Building Bazley's bound for ¹A′, ³A′ and ³A″ in LiH₂³⁺ (triangle with sides R and 3R/2 at 60°, R = 1.25 bohr)

Two electrons move in the continuum around fixed nuclei: H(1) is a distance R from H(2) and Li is 3R/2 from it, at an angle of 60°, where R = 1.25. In atomic units Ĥ = h₁ + h₂ + 1/r₁₂, with h = −∇²/2 − 1/r_H(1) − 1/r_H(2) − 3/r_Li. Energies omit the nuclear repulsion, 1/1.25 + 3/1.654 + 3/1.875 ≈ 4.214. The point group is Cs, with H(1) at (1.07, 0, 0), H(2) at (0.56, −1.14, 0) and Li at (−0.54, 0.38, 0). In each of the sectors ¹A′ (totally symmetric), ³A′ and ³A″ (transforming like z), the levels are E₀ ≤ E₁ ≤ …, with each multiplet counted once. Which configurations carry the lower bound on E₀?

Bounds are rounded outwards (lower ones down, upper ones up). Gaps and percentages come from the printed numbers.

The states of h below −1.04 are counted by the eigenvalues above 1 of its Birman–Schwinger kernel. Expanding that in 1518 Sturmians, with a bound on the rest, shows that eigenvalue number 14 is at most 0.961, so there are only 13: 9×a′ + 4×a″. Gaussian orbitals |i⟩ approximate those, and 4×a′ + 2×a″ more, marked °, allow for correlation. Bounds on their residuals prove h ≥ Σ eᵢ|i⟩⟨i| − 1.04(1 − P), where P projects on all 19. These are the main ones used below, with their radius about the centre of charge, their mean inverse distance from each kind of centre (which shows where they sit) and their e:

orbital | √⟨r²⟩ | ⟨1/r_H(1)⟩ | ⟨1/r_H(2)⟩ | ⟨1/r_Li⟩ | e
1a′ | 0.854 | 0.62 | 0.55 | 2.98 | −5.653
2a′ | 1.31 | 1.21 | 1.09 | 0.78 | −3.025
3a′ | 1.57 | 0.75 | 0.72 | 0.75 | −2.278
1a″ | 1.61 | 0.58 | 0.54 | 0.81 | −2.140
4a′ | 2.1 | 0.42 | 0.38 | 0.82 | −1.871
5a′ | 2.0 | 0.61 | 0.81 | 0.68 | −1.623
2a″ | 2.4 | 0.52 | 0.52 | 0.52 | −1.368
7a′ | 2.9 | 0.50 | 0.47 | 0.44 | −1.313
4a″ | 3.4 | 0.34 | 0.32 | 0.41 | −1.079
10a′° | 1.9 | 0.50 | 0.49 | 1.79 | −0.797
11a′° | 1.8 | 0.62 | 1.10 | 1.74 | −0.612
12a′° | 1.9 | 1.31 | 0.75 | 1.12 | −0.544
6a″° | 2.3 | 0.53 | 0.47 | 1.20 | −0.199

Without repulsion a configuration has its bare energy, the sum of its e. A state with an electron outside P is only known to lie above −5.653 − 1.04 = −6.693, a ceiling on every bound from these orbitals. Bazley's projection restores part of the repulsion: by Cauchy–Schwarz, 1/r₁₂ is at least the operator that is (Q r₁₂ Q)⁻¹ on a set Q of configurations and 0 elsewhere, so that replacement lowers every level. A bound is set either by an eigenvalue of the matrix inside Q or by something left outside. Q starts from the lowest configuration. Each later step adds the lowest one outside if that holds the bound down, and otherwise the one that gains most at that step. The first few give a certificate: with their bare energies D on a diagonal and a rounded matrix M ≥ Q r₁₂ Q, completing squares in D + M⁻¹ − x leaves as many negative ones as there are eigenvalues below x. That is done with the exact M⁻¹ and shown rounded, without terms under 0.0005, and rounding M and x can leave it a little below the table's row for the same configurations. The conclusions use each table's last row, and not these short certificates.

¹A′ has 13·14/2 (a′⊗a′) + 6·7/2 (a″⊗a″) = 112 configurations. From above, 256 correlated Gaussians give −9.6037, which leaves 1.7023 to recover from bare (1a′)².

added to Q | its bare energy | bound set by | E₀ ≥ | recovered
(1a′)² | −5.653 − 5.653 = −11.306 | Q's matrix | −9.948 | 79.8%
1a′ 4a′ | −5.653 − 1.871 = −7.524 | Q's matrix | −9.923 | 81.2%
1a′ 10a′° | −5.653 − 0.797 = −6.450 | Q's matrix | −9.891 | 83.1%
1a′ 11a′° | −5.653 − 0.612 = −6.265 | Q's matrix | −9.869 | 84.4%
1a′ 2a′ | −5.653 − 3.025 = −8.678 | Q's matrix | −9.851 | 85.5%
1a′ 5a′ | −5.653 − 1.623 = −7.276 | Q's matrix | −9.839 | 86.2%
1a′ 12a′° | −5.653 − 0.544 = −6.197 | Q's matrix | −9.832 | 86.6%
all 112 |  | Q's matrix | −9.760 | 90.8%

For the first three, with x = −9.894:

rows of M | rows of M⁻¹, to four decimals | diagonal of D + M⁻¹ − x
0.738  −0.172  −0.117 | 1.4336  0.2011  0.2000 | 0.0216
−0.172  1.774  −0.551 | 0.2011  0.6709  0.2822 | 3.0409
−0.117  −0.551  1.393 | 0.2000  0.2822  0.8463 | 4.2903

The quadratic form is about 4.290(v₃ + 0.047v₁ + 0.066v₂)² + 3.022(v₂ + 0.062v₁)² + 0.0006v₁². Outside Q nothing is below 1a′ 2a′ at −8.678, so E₀ ≥ −9.894, against the table's −9.891.

³A′ has 13·12/2 (a′⊗a′) + 6·5/2 (a″⊗a″) = 93 configurations. From above, 256 correlated Gaussians give −8.0486, which leaves 0.6294 to recover from bare 1a′ 2a′.

added to Q | its bare energy | bound set by | E₀ ≥ | recovered
1a′ 2a′ | −5.653 − 3.025 = −8.678 | Q's matrix | −8.107 | 90.7%
1a′ 5a′ | −5.653 − 1.623 = −7.276 | Q's matrix | −8.097 | 92.3%
1a′ 7a′ | −5.653 − 1.313 = −6.966 | Q's matrix | −8.093 | 92.9%
1a′ 11a′° | −5.653 − 0.612 = −6.265 | Q's matrix | −8.089 | 93.6%
2a′ 4a′ | −3.025 − 1.871 = −4.896 | Q's matrix | −8.085 | 94.2%
2a′ 10a′° | −3.025 − 0.797 = −3.822 | Q's matrix | −8.080 | 95.0%
2a′ 5a′ | −3.025 − 1.623 = −4.648 | Q's matrix | −8.078 | 95.3%
all 93 |  | Q's matrix | −8.067 | 97.1%

For the first three, with x = −8.094:

rows of M | rows of M⁻¹, to four decimals | diagonal of D + M⁻¹ − x
1.751  −0.324  0.238 | 0.5922  0.0838  −0.0409 | 0.0082
−0.324  2.165  −0.254 | 0.0838  0.4785  0.0348 | 1.2965
0.238  −0.254  2.922 | −0.0409  0.0348  0.3486 | 1.4766

The quadratic form is about 1.477(v₃ − 0.028v₁ + 0.024v₂)² + 1.296(v₂ + 0.065v₁)² + 0.0015v₁². Outside Q nothing is below 1a′ 3a′ at −7.931, so E₀ ≥ −8.094, against the table's −8.093.

³A″ has 13·6 (a′⊗a″) = 78 configurations. From above, 256 correlated Gaussians give −7.1230, which leaves 0.6700 to recover from bare 1a′ 1a″.

added to Q | its bare energy | bound set by | E₀ ≥ | recovered
1a′ 1a″ | −5.653 − 2.140 = −7.793 | Q's matrix | −7.186 | 90.6%
1a′ 4a″ | −5.653 − 1.079 = −6.732 | Q's matrix | −7.175 | 92.2%
1a′ 6a″° | −5.653 − 0.199 = −5.852 | Q's matrix | −7.163 | 94.0%
1a″ 4a′ | −2.140 − 1.871 = −4.011 | Q's matrix | −7.159 | 94.6%
1a′ 2a″ | −5.653 − 1.368 = −7.021 | Q's matrix | −7.155 | 95.2%
1a″ 10a′° | −2.140 − 0.797 = −2.937 | Q's matrix | −7.153 | 95.5%
4a′ 6a″° | −1.871 − 0.199 = −2.070 | Q's matrix | −7.152 | 95.7%
all 78 |  | Q's matrix | −7.138 | 97.8%

For the first three, with x = −7.163:

rows of M | rows of M⁻¹, to four decimals | diagonal of D + M⁻¹ − x
1.648  −0.399  −0.228 | 0.6529  0.1149  0.1323 | 0.0229
−0.399  3.217  −0.825 | 0.1149  0.3714  0.1806 | 0.8024
−0.228  −0.825  1.842 | 0.1323  0.1806  0.6401 | 1.9511

The quadratic form is about 1.951(v₃ + 0.068v₁ + 0.093v₂)² + 0.786(v₂ + 0.131v₁)² + 0.0005v₁². Outside Q nothing is below 1a′ 2a″ at −7.021, so E₀ ≥ −7.163.

Taking out of the full Q every configuration with an orbital of one symmetry lowers the bounds by:

orbitals | ¹A′ | ³A′ | ³A″
a′ | 1.546 (to bare (1a′)²) | 0.611 (to bare 1a′ 2a′) | 0.655 (to bare 1a′ 1a″)
a″ | 0.018 | 0.002 | 0.655 (to bare 1a′ 1a″)

The full bounds took 10 s. In the vector that attains each (uncertified), the slack comes from the projected repulsion and from replacing h by e. Those two parts reach from the unrounded bound up to that vector's own true energy, and so need not add up to the gap to the Gaussians' upper bound. That gap is also given relative to the ionization energy (the ion's ground energy, from a separate trial function, less this level's upper bound: −5.651 + 9.603 = 3.952 for ¹A′, −5.651 + 8.048 = 2.397 for ³A′, −5.651 + 7.123 = 1.472 for ³A″).

sector | leading weights | true − projected repulsion | ⟨h₁ + h₂⟩ − bare | gap
¹A′ | (1a′)² 0.977, 1a′ 2a′ 0.010, 1a′ 4a′ 0.0052 | 1.6266 − 1.4631 = 0.1635 | 0.0164 | 0.1563 (4.0%)
³A′ | 1a′ 2a′ 0.988, 1a′ 5a′ 0.0066, 1a′ 4a′ 0.0011 | 0.6091 − 0.5932 = 0.0159 | 0.0055 | 0.0184 (0.77%)
³A″ | 1a′ 1a″ 0.953, 1a′ 2a″ 0.022, 1a′ 4a″ 0.019 | 0.6197 − 0.6068 = 0.0129 | 0.0078 | 0.0150 (1.0%)